Sharing out the kinetic energy in H₄³⁺ as a piece of the face-centred cubic lattice

Nuclei 1–4, each of charge 1, are fixed at (0,0,0), (0,1,1), (1,0,1) and (2,1,1), in units of 2.5/√2. An electron in ℝ³, at distances r₁, …, r₄ from them, has H = −½Δ − 1/r₁ − 1/r₂ − 1/r₃ − 1/r₄ in atomic units. How well do fragments of fewer than 4 nuclei bound its ground energy E from below?

Bounds are rounded outwards (lower ones down, upper ones up). Gaps, and the percentages of them closed, come from the printed bounds.

The point group is C₁, and no two sites are equivalent. The distances are
site | to 1 | to 2 | to 3 | to 4
1 | 0 | 2.5 | 2.5 | 4.33
2 | 2.5 | 0 | 2.5 | 3.54
3 | 2.5 | 2.5 | 0 | 2.5
4 | 4.33 | 3.54 | 2.5 | 0

If H is an average of Hamiltonians with charges on fewer sites, E is at least the average of their ground energies, since H's ground state is a trial state for each of these fragments. Single atoms do best with charge 4 each and the weights 1/4, 1/4, 1/4 and 1/4, which gives E ≥ −8. For more sites, a search with linear programs picks weights, and charges in steps of 0.25. Pairs are certified in spheroidal coordinates, larger fragments by Birman–Schwinger.

With nearest-neighbour pairs:
−½Δ − 2/r₁ − 2/r₂ (sites 2.5 apart) ≥ −2.898, weight 1/2
−½Δ − 2/r₃ − 2/r₄ (sites 2.5 apart) ≥ −2.898, weight 1/2
The charges add up: (1/2)(2) = 1 on {1}; (1/2)(2) = 1 on {2}; (1/2)(2) = 1 on {3}; (1/2)(2) = 1 on {4}. So E ≥ −(1/2)(2.898) − (1/2)(2.898) ≥ −2.898.

With all pairs:
−½Δ − 2/r₁ − 2/r₄ (sites 4.33 apart) ≥ −2.469, weight 1/2
−½Δ − 2/r₂ − 2/r₃ (sites 2.5 apart) ≥ −2.898, weight 1/2
The charges add up: (1/2)(2) = 1 on {1}; (1/2)(2) = 1 on {2}; (1/2)(2) = 1 on {3}; (1/2)(2) = 1 on {4}. So E ≥ −(1/2)(2.469) − (1/2)(2.898) ≥ −2.684.

With triples:
−½Δ − 1.25/r₁ − 1.25/r₂ − 1.25/r₃ (sites 2.5, 2.5, 2.5 apart) ≥ −2.016, weight 8/25
−½Δ − 1.25/r₁ − 1.25/r₂ − 1.5/r₄ (sites 2.5, 4.33, 3.54 apart) ≥ −1.838, weight 1/5
−½Δ − 1.5/r₁ − 1.25/r₃ − 1.5/r₄ (sites 2.5, 4.33, 2.5 apart) ≥ −2.136, weight 7/30
−½Δ − 1.25/r₂ − 1.25/r₃ − 1.25/r₄ (sites 2.5, 3.54, 2.5 apart) ≥ −1.898, weight 2/25
−½Δ − 1.5/r₂ − 1.25/r₃ − 1.5/r₄ ≥ −2.215, weight 1/6
The charges add up: (8/25)(1.25) + (1/5)(1.25) + (7/30)(1.5) = 1 on {1}; (8/25)(1.25) + (1/5)(1.25) + (2/25)(1.25) + (1/6)(1.5) = 1 on {2}; (8/25)(1.25) + (7/30)(1.25) + (2/25)(1.25) + (1/6)(1.25) = 1 on {3}; (1/5)(1.5) + (7/30)(1.5) + (2/25)(1.25) + (1/6)(1.5) = 1 on {4}. So E ≥ −(8/25)(2.016) − (1/5)(1.838) − (7/30)(2.136) − (2/25)(1.898) − (1/6)(2.215) ≥ −2.033.

All 4 nuclei together, with 9 Sturmian shells each, give −1.8302 ≤ E ≤ −1.8207 in 1.2 s. Gaps are measured from −1.8207.
fragments | site sets tried | lower | gap/(−E) | previous gap closed | added time
atoms | 4 | −8 | 339% | – | –
nearest-neighbour pairs | 4 | −2.898 | 59% | 83% | 80 ms
all pairs | 6 | −2.684 | 47% | 20% | 0.1 s
triples | 4 | −2.033 | 12% | 75% | 21 s

By weight, the chosen pairs are 3.42 apart, against 2.98 over all 6 pairs. Searching again without one pair takes −2.684 to −2.743 for {1,4} and −2.743 for {2,3}. The pair bound lets each fragment choose its own state, with these uncertified moments:
state | ⟨−½Δ⟩ | ⟨1/r⟩ at 1 | ⟨1/r⟩ at 2 | ⟨1/r⟩ at 3 | ⟨1/r⟩ at 4
{1,4}, charges 2, 2 | 1.97 | 1.11 | – | – | 1.11
{2,3}, charges 2, 2 | 1.77 | – | 1.17 | 1.17 | –
all 4 | 0.52 | 0.551 | 0.617 | 0.794 | 0.389
On average they pay 1.87 of kinetic energy for 4.55 of attraction, where the real state pays 0.52 for 2.3.

The nuclei repel by at least 2.113, so the −2.033 from triples, unlike the atoms' bound, puts this geometry above −0.5, the energy of hydrogen and 3 distant bare nuclei.